Handy–Bessis bounds for the potential 0.1x⁴ − 0.6x² on 0 < x < 3

A particle is held in 0 < x < 3 by hard walls, where ψ = 0. It has H = ½p² + V, with V = 0.1x⁴ − 0.6x² and ħ = m = 1. Bound the lowest level, E₀.

Bounds, including derived ones, are rounded outwards (lower ones down, upper ones up). Widths come from the printed numbers.

The lowest state has no node, so μₜ = ∫xᵗψ dx are the moments of a positive measure. For a test function h, (H − E)h = R with
  R = −0.5h″ + (0.1x⁴ − 0.6x² − E)h.
At E = E₀, ∫Rψ dx = −σ₋h(0) − σ₊h(3), where σ₋ = 0.5|ψ′| at x = 0 and σ₊ = 0.5|ψ′| at x = 3. Taking h = xᵗ gives
  0.1μₜ₊₄ − 0.6μₜ₊₂ − Eμₜ − 0.5t(t − 1)μₜ₋₂ + σ₋δₜ₀ + σ₊·3ᵗ = 0
With μ₀ = 1, in terms of E, μ₁, μ₂, μ₃, μ₄ and μ₅,
  σ₊ = (10Eμ₁ + 6μ₃ − μ₅)/30
  σ₋ = (30E − 10Eμ₁ + 18μ₂ − 6μ₃ − 3μ₄ + μ₅)/30
  μ₆ = 10 − 30Eμ₁ + 10Eμ₂ − 18μ₃ + 6μ₄ + 3μ₅
  μ₇ = 30μ₁ − 90Eμ₁ − 54μ₃ + 10Eμ₃ + 15μ₅

Their Hankel matrix must be positive, also when weighted by 3x − x². For instance,
  μ₄μ₆ − μ₅² = 10μ₄ − 30Eμ₁μ₄ + 10Eμ₂μ₄ − 18μ₃μ₄ + 6μ₄² + 3μ₄μ₅ − μ₅² ≥ 0
Where that fails, some h has R > 0 and is not negative at a wall, which the integral above forbids at E₀. At E = −0.6,
  h = −x² + 3x + 0.6
  h″ = −2
  R = −0.1x⁶ + 0.3x⁵ + 0.66x⁴ − 1.8x³ − 0.96x² + 1.8x + 1.36
R is positive for 0 < x < 3, with minimum 0.16 at x ≈ 1.71. As h > 0 too, the local energy E + R/h exceeds E, and E₀ > −0.6 (Barta).
At E = −0.095,
  h = −x⁸ + 45x⁶ − 150x⁵ + 105x⁴ + 14x³ − 60x² + 621x + 0.4
  h″ = −56x⁶ + 1350x⁴ − 3000x³ + 1260x² + 84x − 120
  R = −0.1x¹² + 5.1x¹⁰ − 15x⁹ − 16.595x⁸ + 91.4x⁷ − 36.725x⁶ + 39.45x⁵ − 628.985x⁴ + 1128.73x³ − 635.94x² + 16.995x + 60.038
R is positive for 0 < x < 3, with minimum 0.35 at x ≈ 1.63. Also h > 0, so E₀ > −0.095.
At E = 0.2,
  h = −x⁴ + 6.2x³ − 9.3x² − 0.8x + 0.1
  h″ = −12x² + 37.2x − 18.6
  R = −0.1x⁸ + 0.62x⁷ − 0.33x⁶ − 3.8x⁵ + 5.79x⁴ − 0.76x³ + 7.8x² − 18.44x + 9.28
R is positive for 0 < x < 3, with minimum 0.048 at x ≈ 0.962. Here h(0) = 0.1 and h(3) = 0.4, and h changes sign at x ≈ 0.0703 and 2.89. Kept only where h < 0, so that hR < 0, the test function is a trial state of energy below E, so E₀ < 0.2.
At E = −0.05,
  h = −x⁸ + 100x⁷ − 810x⁶ + 2209x⁵ − 2050x⁴ + 978x³ − 300x² − 5364x + 1
  h″ = −56x⁶ + 4200x⁵ − 24300x⁴ + 44180x³ − 24600x² + 5868x − 600
  R = −0.1x¹² + 10x¹¹ − 80.4x¹⁰ + 160.9x⁹ + 280.95x⁸ − 1222.6x⁷ + 1187.5x⁶ − 3112.75x⁵ + 12227.6x⁴ − 18822.7x³ + 12284.4x² − 3202.2x + 300.05
R is positive for 0 < x < 3, with minimum 0.37 at x ≈ 2.13. Here h(0) = 1 and h(3) = 1, and h changes sign at x ≈ 1.86×10⁻⁴ and just inside the wall, so E₀ < −0.05.
The table has the best bounds found as more moments are used, each with an exactly checked h. Diagonalization guides the search for E. The interval's width is relative to the first excitation energy, E₁ − E₀ ≈ 1.93.

moments up to | matrix size | E₀ | width | seconds
x⁴ | 3 | ≥ −0.91 | — | 0.02
x⁶ | 4 | ≥ −0.45 | — | 0.03
x⁸ | 5 | [−0.37, 0.16] | 0.27 | 0.03
x¹⁰ | 6 | [−0.15, 0.03] | 0.093 | 0.04
x¹² | 7 | [−0.090, −0.059] | 0.016 | 0.04
x¹⁴ | 8 | [−0.0773, −0.0730] | 0.0022 | 0.05
x¹⁶ | 9 | [−0.07498, −0.07474] | 1.2×10⁻⁴ | 0.08
x²⁰ | 11 | [−0.0748837, −0.0748809] | 1.5×10⁻⁶ | 0.1
x²⁴ | 13 | [−0.07488241, −0.07488238] | 1.6×10⁻⁸ | 0.1

With moments up to x¹⁰: without the matrix weighted by 3x − x², only E₀ ≥ −0.47 is found.

Let E* be the lowest level for V = 0.1x⁴ − 0.3x². With test functions h,
  R = −0.5h″ + (0.1x⁴ − 0.3x² − E)h
  0.1μₜ₊₄ − 0.3μₜ₊₂ − Eμₜ − 0.5t(t − 1)μₜ₋₂ + σ₋δₜ₀ + σ₊·3ᵗ = 0
  σ₊ = (10Eμ₁ + 3μ₃ − μ₅)/30
  σ₋ = (30E − 10Eμ₁ + 9μ₂ − 3μ₃ − 3μ₄ + μ₅)/30
  μ₆ = 10 − 30Eμ₁ + 10Eμ₂ − 9μ₃ + 3μ₄ + 3μ₅
At E = 0.56,
  h = −x⁶ + 8x⁵ − 20x⁴ + 15x³ − 14.3x² + 43x + 0.1
  h″ = −30x⁴ + 160x³ − 240x² + 90x − 28.6
  R = −0.1x¹⁰ + 0.8x⁹ − 1.7x⁸ − 0.9x⁷ + 5.13x⁶ − 4.68x⁵ + 30.5x⁴ − 101.3x³ + 127.978x² − 69.08x + 14.244
R is positive for 0 < x < 3, with minimum 0.030 at x ≈ 1.50. Also h > 0, so E* > 0.56.
At E = 0.66,
  h = x⁶ − 7.5x⁵ + 14x⁴ + 6x³ − 5x² − 52.3x + 0.1
  h″ = 30x⁴ − 150x³ + 168x² + 36x − 10
  R = 0.1x¹⁰ − 0.75x⁹ + 1.1x⁸ + 2.85x⁷ − 5.36x⁶ − 2.08x⁵ − 22.73x⁴ + 86.73x³ − 80.73x² + 16.518x + 4.934
R is positive for 0 < x < 3, with minimum 0.16 at x ≈ 0.837. Here h(0) = 0.1 and h(3) = 0.7, and h changes sign at x ≈ 0.00191 and 2.94, so E* < 0.66.
Moments up to x²⁴ put E* in [0.59625771, 0.59625772], and E* − E₀ in [0.67114009, 0.67114013].